Exact dimer ground states of a spin-½ chain with two dimers per cell

Each cell n ∈ ℤ has spins aₙ, bₙ, cₙ and dₙ of length ½ (ħ = 1), in that order. With Tₙ = aₙ + bₙ and Uₙ = cₙ + dₙ,

H = D + λV, D = Σₙ [0.5 Tₙ² + Uₙ²], V = Σₙ [dₙ·Tₙ₊₁ + 2 bₙ·Uₙ + aₙ₊₁·Uₙ + 2 bₙ₊₁·Uₙ].

Singlets on these dimers have energy 0. Bracket the range −λ₋ ≤ λ ≤ λ₊ in which no state is lower.

Bounds are rounded outwards (lower ones down, upper ones up), but values after ≈ are rounded to the nearest. Percentages come from the printed bounds.

If C is a spin, or a sum of spins, outside a dimer of total spin T, and has length at most ℓ, then −r T²/2 ≤ C·T ≤ ℓ T²/2, with r = 1 for ℓ = ½ and ℓ + 1 otherwise, the triplet being the worst case. H ≥ 0 as long as each dimer's term in D pays for its terms in λV.

For λ > 0, the terms of V, grouped by dimer, obey dₙ₋₁·Tₙ ≥ −Tₙ²/2 and (bₙ + aₙ₊₁ + bₙ₊₁)·Uₙ + (bₙ + bₙ₊₁)·Uₙ ≥ −(5/2 + 2) Uₙ²/2, so λ₊ ≥ 4/9. H is also the sum of the translates of

0.5 T₂² + 0.81 U₁² + 0.19 U₂² + λ[d₁·T₂ + 0.9 b₁·U₁ + 1.1 b₂·U₂ + a₂·U₁ + 2 b₂·U₁],

which on b₁…d₂ first turns negative at |λ| = 0.6061 for total spin ½, 0.6806 for 3/2 and 1.1943 for 5/2 (and no sooner for any other), so λ₊ ≥ 0.606.

Any state with ⟨λV⟩ < 0 wins once |λ| > ⟨D⟩/|⟨V⟩|. Trial states that gained little or nothing are left out. As a product state that repeats every two cells, couple a₁ + c₁ (spin 1) with b₁ to total spin ½, pointing up, so that, for example, ⟨a₁·b₁⟩ = −1/2, ⟨aᶻ₁⟩ = 1/3 and ⟨bᶻ₁⟩ = −1/6; couple d₁ with b₂ to a singlet, so that ⟨d₁·b₂⟩ = −3/4; likewise c₂ with d₂; point a₂ down. Per cell this has ⟨D⟩ = 5/4 and ⟨V⟩ = −41/24, so λ₊ ≤ 30/41 ≈ 0.7317. The best state of a finite run, with singlets elsewhere, gives λ₊ ≤ 0.6399 on a₁…b₂ (total spin 0), 0.6357 on c₁…b₃ (0), 0.6320 on a₁…b₃ (0) and 0.6314 on c₁…b₄ (0). Sharing each term among its copies in a cluster, equally or optimally, gives these lower bounds on λ₊:

best cluster tried of each length | equal shares | optimized | short of 0.6314 by | time
b₁…b₂ | 0.572 | 0.572 | 9.4% | 0.02 s
c₁…d₂ | 0.4999 | 0.573 | 9.2% | 0.03 s
b₁…d₂ | 0.454 | 0.606 | 4.0% | 0.03 s
b₁…a₃ | 0.475 | 0.606 | 4.0% | 0.05 s
b₁…b₃ | 0.572 | 0.616 | 2.4% | 0.09 s
b₁…c₃ | 0.572 | 0.616 | 2.4% | 0.3 s
b₁…d₃ | 0.501 | 0.620 | 1.8% | 1 s
b₁…a₄ | 0.516 | 0.620 | 1.8% | 5 s

So 0.62 ≤ λ₊ ≤ 0.6314. The lower bound comes from the row b₁…d₃, and the upper from the finite run c₁…b₄, by separate certificates that are not printed.

For λ < 0, the terms of −V, grouped by dimer, obey −dₙ₋₁·Tₙ ≥ −(1/2) Tₙ²/2 and −(bₙ + aₙ₊₁ + bₙ₊₁)·Uₙ − (bₙ + bₙ₊₁)·Uₙ ≥ −(3/2 + 1) Uₙ²/2, so λ₋ ≥ 4/5. H is also the sum of the translates of

0.5 T₂² + U₁² + λ[d₁·T₂ + 2 b₁·U₁ + a₂·U₁ + 2 b₂·U₁],

which on b₁…b₂ first turns negative at |λ| = 5.7359 for total spin ½, 1.5590 for 3/2 and 1.0000 for 5/2, so λ₋ ≥ 1.

As a product state that repeats every cell, point a₁, b₁, c₁, d₁ up. Per cell this has ⟨D⟩ = 3 and ⟨V⟩ = 3, so λ₋ ≤ 1. So λ₋ = 1 exactly.